A spin-6 Bose gas with collision energies 0, 1, 3, 3, 3, 2, 7: bounds for all particle numbers

N bosons of spin f = 6 share one spatial mode, so each has 13 states. With n_F the number of pairs of total spin F = 0, 2, 4, 6, 8, 10, 12,
H = n₂ + 3 n₄ + 3 n₆ + 3 n₈ + 2 n₁₀ + 7 n₁₂.
Bound the ground-state energy E_N for every N, and the energy per pair e = lim 2E_N/N².

Bounds are rounded outwards (lower ones down, upper ones up). Pair fractions are rounded to sum to 1.

The energy per pair is linear in the fractions x_F of pairs with each F, and any condensate bounds it from above. In one Zeeman state the x_F are squared Clebsch–Gordan coefficients, and the energies are about 7 for |6⟩, 4.609 for |5⟩, 4.388 for |4⟩, 4.238 for |3⟩, 4.155 for |2⟩, 3.818 for |1⟩ and 3.672 for |0⟩. The lowest has x = (1/13, 14/143, 252/2431, 400/3553, 350/2717, 15876/96577, 30492/96577). Among all superpositions of two Zeeman states, the following have the two lowest interior minima. The state √p |3⟩ + √(1 − p) |−3⟩ has at most 4.2385 p² + 4.2385 (1 − p)² + 4.4224 p(1 − p), which is at most 3.225 at p = 1/2. The state √p |4⟩ + √(1 − p) |−3⟩ has at most 4.3881 p² + 4.2385 (1 − p)² + 4.5397 p(1 − p), which is at most 3.291 at p = 0.482. Varying all 13 amplitudes gives e ≤ 3.084, with x ≈ (0.0769, 0, 0, 0.3746, 0, 0.3760, 0.1725).

For k = 1, …, 12, the rank-k multipole's square, N + 2 Σ R_k(F) n_F with the 6j symbol R_k(F) = 13{6 6 F; 6 6 k}, isn't negative. So G_k = Σ R_k(F) x_F ≥ −1/(N − 1), which tends to 0. Minimizing over the x_F under such conditions bounds e from below. Start from e ≥ 0 at x₀ = 1, and each time impose the violated one that gains most. Only the closest runners-up are named, and bounds come from the unrounded minima.
1. G₃ = (−308 x₀ − 184 x₂ + 19 x₄ + 140 x₆ + 58 x₈ − 132 x₁₀ + 121 x₁₂)/308 is −1 there. Imposing G₃ ≥ 0 gives e ≥ 2.062, at x₀ = 5/16 and x₆ = 11/16. In its place, G₁ (which was −1.0) would give 1.527, G₅ (which was −1.0) would give 1.248 and G₁₁ (which was −1.0) would give 1.000.
2. G₁ = (−42 x₀ − 39 x₂ − 32 x₄ − 21 x₆ − 6 x₈ + 13 x₁₀ + 36 x₁₂)/42 is −21/32 there. Imposing G₁ ≥ 0 gives e ≥ 2.709, at x₈ = 275/399, x₁₀ = 134/437 and x₁₂ = 2/483. In its place, G₅ (which was −0.43) would give 2.319, G₇ (which was −0.37) would give 2.119 and G₁₁ (which was −0.17) would give 2.106.
3. G₂ = (770 x₀ + 609 x₂ + 280 x₄ − 105 x₆ − 370 x₈ − 275 x₁₀ + 484 x₁₂)/770 is −0.438 there. Imposing G₂ ≥ 0 gives e ≥ 3.083, at x₀ ≈ 0.077, x₆ ≈ 0.375, x₁₀ ≈ 0.376 and x₁₂ ≈ 0.172. In its place, G₆ (which was −0.10) would give 2.717.
All 12 now hold. As Σ x_F = 1,
x₂ + 3 x₄ + 3 x₆ + 3 x₈ + 2 x₁₀ + 7 x₁₂ = 297775/96577 + (256112/96577) G₃ + (409011/193154) G₁ + (325685/193154) G₂ + (76457/572033) x₂ + (29958/39767) x₄ + (29637/55913) x₈,
so for every N, (297775/96577) N(N − 1) − (623460/96577) N ≤ 2E_N ≤ 3.084 N(N − 1).

Before rounding, the two sides agree within 10⁻⁵, so no condensate beats the best one found by more than that, while the mean over all pair states is 339/91. Unrounded, the best condensate has, for k ≤ 8, G₁ ≈ 0, G₂ ≈ 0, G₃ ≈ 0, G₄ ≈ 0, G₅ ≈ 0, G₆ ≈ 0.37, G₇ ≈ 0, G₈ ≈ 0.

At finite N, the bounds on E_N are:
N | ≥ (same certificate) | ≥ (linear program at this N) | ≤ (diagonalization) | ≤ (condensate)
4 | 5.5 | 10.1 | 11.1 | 18.6
5 | 14.6 | 19.1 | 22.5 | 30.9
6 | 26.8 | 30.5 | 33.8 | 46.3
8 | 60.5 | 61.1 | 70.9 | 86.4
9 | 81.9 | 81.9 | 95.0 | 111.1